Proving Temple's hypothesis for ¹Σ⁺, ³Σ⁺ and ³Π in NeN¹⁵⁺ at R = 1 bohr

Two electrons move in the continuum around fixed nuclei: Ne and N are a distance R apart, where R = 1. In atomic units Ĥ = h₁ + h₂ + 1/r₁₂, with h = −∇²/2 − 10/r_Ne − 7/r_N. Energies omit the nuclear repulsion, 70/1 = 70. The point group is C∞v, of whose rotations about the z axis only multiples of 45° are used to sort the states. In each of the sectors ¹Σ⁺ (totally symmetric), ³Σ⁺ and ³Π (transforming like x), the levels are E₀ ≤ E₁ ≤ …, with each multiplet counted once. How much repulsion must a bound on E₁ keep for Temple's inequality to bound E₀?

Bounds are rounded outwards (lower ones and ρ down, upper ones up). Gaps and widths come from the printed numbers, and the gaps are rounded up.

For a normalized ψ of K symmetrized correlated Gaussians, λ = ⟨Ĥ⟩ is an upper bound and r = (Ĥ − λ)ψ is the residual. If λ < ρ ≤ E₁, then (Ĥ − E₀)(Ĥ − ρ) ≥ 0, which gives Temple's E₀ ≥ λ − ‖r‖²/(ρ − λ). Even with half its kinetic energy, h is certified to stay above −122. So with T the electrons' kinetic energy and any s > 0, Ĥ + c ≥ (T + s)/2 for c = 244 + s/2. Dividing the product by Ĥ + c discounts the residual's short wavelengths, and gives the weighted bound E₀ ≥ λ − μ(ρ + c)/(ρ − λ) for a certified μ ≥ 2⟨r|(T + s)⁻¹|r⟩. Both norms are rounded up far enough to cover the rounding of λ.

The states of h below −8.2 are counted by the eigenvalues above 1 of its Birman–Schwinger kernel. Expanding that in 1300 Sturmians, with a bound on the rest, shows that eigenvalue number 23 is at most 0.974, so there are only 22: 8×σ + 5×π + 2×δ. Gaussian orbitals |i⟩ approximate those, and 5×σ + 2×π more, marked °, allow for correlation. Bounds on their residuals prove h ≥ Σ eᵢ|i⟩⟨i| − 8.2(1 − P), where P projects on all 31. These are the main ones used below, with their radius about the centre of charge, their mean inverse distance from each kind of centre (which shows where they sit) and their e:

orbital | √⟨r²⟩ | ⟨1/r_Ne⟩ | ⟨1/r_N⟩ | e
1σ | 0.444 | 10.00 | 1.00 | −57.061
2σ | 0.620 | 1.03 | 6.93 | −34.623
3σ | 0.472 | 2.43 | 1.79 | −21.640
1π | 0.626 | 2.44 | 1.07 | −19.435
4σ | 0.84 | 2.60 | 0.79 | −17.898
2π | 0.79 | 1.27 | 1.85 | −15.051
5σ | 1.1 | 0.86 | 1.86 | −13.483
6σ | 0.75 | 1.72 | 1.89 | −12.373
7σ | 1.1 | 1.18 | 1.18 | −10.879
3π | 1.2 | 1.20 | 0.77 | −10.329
4π | 1.0 | 1.21 | 1.27 | −10.087
5π | 1.5 | 0.83 | 0.96 | −8.424
9σ° | 0.92 | 1.45 | 2.47 | −6.967
10σ° | 0.72 | 3.93 | 3.88 | −5.391
6π° | 0.81 | 2.59 | 2.54 | −2.740
7π° | 0.84 | 2.98 | 2.31 | −0.425
13σ° | 0.55 | 5.08 | 4.42 | 2.988

Without repulsion a configuration has its bare energy, the sum of its e. A state with an electron outside P is only known to lie above −57.061 − 8.2 = −65.261, a ceiling on every bound from these orbitals. Bazley's projection restores part of the repulsion: by Cauchy–Schwarz, 1/r₁₂ is at least the operator that is (Q r₁₂ Q)⁻¹ on a set Q of configurations and 0 elsewhere, so that replacement lowers every level. A bound is set either by an eigenvalue of the matrix inside Q or by something left outside. Q starts from the lowest two configurations. Each later step adds the lowest one outside if that holds the bound down, and otherwise the one that gains most at that step. The first few give a certificate: with their bare energies D on a diagonal and a rounded matrix M ≥ Q r₁₂ Q, completing squares in D + M⁻¹ − x leaves as many negative ones as there are eigenvalues below x. That is done with the exact M⁻¹ and shown rounded, without terms under 0.0005, and rounding M and x can leave it a little below the table's row for the same configurations. The conclusions use each table's last row, and not these short certificates. Each table also shows how far below λ the two bounds on E₀ fall with that ρ, rounded up.

¹Σ⁺ has 13·14/2 (σ⊗σ) + 7·8/2 (π⊗π) + 2·3/2 (δ⊗δ) = 122 configurations. With K = 128 (6.7 s), λ = −107.9343441, ‖r‖² = 51.2, s = 50, c = 269 and μ = 4.56×10⁻⁶.

added to Q | its bare energy | ρ set by | ρ | ρ − λ | Temple gap | weighted gap
nothing |  | 1σ 2σ | −91.69 | 16.2443441 | 3.16 | 0.0000498
(1σ)² | −57.061 − 57.061 = −114.122 | 1σ 2σ | −91.69 | 16.2443441 | 3.16 | 0.0000498
1σ 2σ | −57.061 − 34.623 = −91.684 | Q's matrix | −90.69 | 17.2443441 | 2.97 | 0.0000472
1σ 3σ | −57.061 − 21.640 = −78.701 | Q's matrix | −90.68 | 17.2543441 | 2.97 | 0.0000472
1σ 5σ | −57.061 − 13.483 = −70.544 | Q's matrix | −90.68 | 17.2543441 | 2.97 | 0.0000472
1σ 9σ° | −57.061 − 6.967 = −64.028 | Q's matrix | −90.68 | 17.2543441 | 2.97 | 0.0000472
2σ 3σ | −34.623 − 21.640 = −56.263 | Q's matrix | −90.67 | 17.2643441 | 2.97 | 0.0000472
all 122 |  | Q's matrix | −90.66 | 17.2743441 | 2.97 | 0.0000471

Dropping the repulsion already gives ρ > λ. For the first three, with x = −90.681:

rows of M | rows of M⁻¹, to four decimals | diagonal of D + M⁻¹ − x
0.220  −0.006  −0.042 | 4.6132  0.0561  0.3469 | −18.8278
−0.006  1.007  −0.083 | 0.0561  1.0058  0.1501 | 0.0028
−0.042  −0.083  0.572 | 0.3469  0.1501  1.7955 | 13.7755

The quadratic form is about −18.828(v₁ − 0.003v₂ − 0.018v₃)² + 13.782(v₃ + 0.011v₂)² + 0.0013v₂². Outside Q nothing is below 1σ 4σ at −74.959, so E₁ ≥ −90.681, against the table's −90.68.

³Σ⁺ has 13·12/2 (σ⊗σ) + 7·6/2 (π⊗π) + 2·1/2 (δ⊗δ) = 100 configurations. With K = 128 (6.5 s), λ = −90.597679, ‖r‖² = 46.1, s = 50, c = 269 and μ = 2.55×10⁻⁵.

added to Q | its bare energy | ρ set by | ρ | ρ − λ | Temple gap | weighted gap
nothing |  | 1σ 3σ | −78.71 | 11.887679 | 3.88 | 0.000409
1σ 2σ | −57.061 − 34.623 = −91.684 | 1σ 3σ | −78.71 | 11.887679 | 3.88 | 0.000409
1σ 3σ | −57.061 − 21.640 = −78.701 | Q's matrix | −76.99 | 13.607679 | 3.39 | 0.000360
1σ 6σ | −57.061 − 12.373 = −69.434 | Q's matrix | −76.92 | 13.677679 | 3.38 | 0.000359
1σ 10σ° | −57.061 − 5.391 = −62.452 | Q's matrix | −76.88 | 13.717679 | 3.37 | 0.000358
1σ 7σ | −57.061 − 10.879 = −67.940 | Q's matrix | −76.85 | 13.747679 | 3.36 | 0.000357
1σ 13σ° | −57.061 + 2.988 = −54.073 | Q's matrix | −76.83 | 13.767679 | 3.35 | 0.000356
all 100 |  | Q's matrix | −76.75 | 13.847679 | 3.33 | 0.000355

Dropping the repulsion already gives ρ > λ. For the first three, with x = −76.913:

rows of M | rows of M⁻¹, to four decimals | diagonal of D + M⁻¹ − x
1.007  −0.081  0.055 | 1.0055  0.1267  −0.0406 | −13.7655
−0.081  0.591  −0.162 | 0.1267  1.8006  0.3326 | 0.0126
0.055  −0.162  0.856 | −0.0406  0.3326  1.2338 | 8.7128

The quadratic form is about −13.766(v₁ − 0.009v₂ + 0.003v₃)² + 8.713(v₃ + 0.038v₂)² + 0.0011v₂². Outside Q nothing is below 1σ 4σ at −74.959, so E₁ ≥ −76.913.

³Π has 13·7 (σ⊗π) + 7·2 (π⊗δ) = 105 configurations. With K = 256 (25 s), λ = −74.32556, ‖r‖² = 55.1, s = 50, c = 269 and μ = 7.79×10⁻⁵. This ψ also reaches ³Φ, which Bazley's bound puts above −65.261.

added to Q | its bare energy | ρ set by | ρ | ρ − λ | Temple gap | weighted gap
nothing |  | 1σ 2π | −72.12 | 2.20556 | 25.0 | 0.00696
1σ 1π | −57.061 − 19.435 = −76.496 | 1σ 2π | −72.12 | 2.20556 | 25.0 | 0.00696
1σ 2π | −57.061 − 15.051 = −72.112 | Q's matrix | −71.04 | 3.28556 | 16.8 | 0.00470
1σ 4π | −57.061 − 10.087 = −67.148 | Q's matrix | −71.00 | 3.32556 | 16.6 | 0.00464
1σ 5π | −57.061 − 8.424 = −65.485 | Q's matrix | −70.98 | 3.34556 | 16.5 | 0.00462
1σ 7π° | −57.061 − 0.425 = −57.486 | Q's matrix | −70.97 | 3.35556 | 16.5 | 0.00460
1σ 6π° | −57.061 − 2.740 = −59.801 | Q's matrix | −70.95 | 3.37556 | 16.4 | 0.00458
all 105 |  | Q's matrix | −70.92 | 3.40556 | 16.2 | 0.00454

Dropping the repulsion already gives ρ > λ. For the first three, with x = −71.002:

rows of M | rows of M⁻¹, to four decimals | diagonal of D + M⁻¹ − x
0.554  −0.143  −0.036 | 1.8893  0.2967  0.1174 | −3.6047
−0.143  0.987  −0.193 | 0.2967  1.0969  0.2084 | −0.0131
−0.036  −0.193  1.067 | 0.1174  0.2084  0.9789 | 4.8329

The quadratic form is about 4.833(v₃ + 0.024v₁ + 0.043v₂)² − 3.608(v₁ − 0.081v₂)² + 0.0015v₂². Outside Q nothing is below 1σ 3π at −67.390, so E₁ ≥ −71.002, against the table's −71.00.

Below, E₀ is enclosed by λ and the smallest gap. Separate Ritz calculations bound E₁ from above. The width of E₀'s enclosure is given relative to the ionization energy (the ion's ground energy, from a separate trial function, less this level's upper bound: −57.011 + 107.934 = 50.923 for ¹Σ⁺, −57.011 + 90.597 = 33.586 for ³Σ⁺, −57.011 + 74.325 = 17.314 for ³Π).

sector | leading configurations of E₀ → E₁ (uncertified) | E₀ | width | E₁ | E₁ − E₀
¹Σ⁺ | (1σ)² (over 99%) → 1σ 2σ (over 99%) | [−107.9343912, −107.9343441] | 0.000092% | [−90.66, −90.595] | [17.274, 17.340]
³Σ⁺ | 1σ 2σ (over 99%) → 1σ 3σ (99%) | [−90.598034, −90.597679] | 0.0011% | [−76.75, −76.648] | [13.847, 13.951]
³Π | 1σ 1π (98%) → 1σ 2π (98%) | [−74.33010, −74.32556] | 0.026% | [−70.92, −70.817] | [3.405, 3.514]

The second Ritz value of ψ's Gaussians, −90.263 in ¹Σ⁺ and −76.446 in ³Σ⁺, is above E₁ and would be a false ρ. The lowest triplet is ³Σ⁺, as the same methods give ³Π ≥ −74.33010, ³Δ ≥ −67.521 and at least −65.261 in every other sector.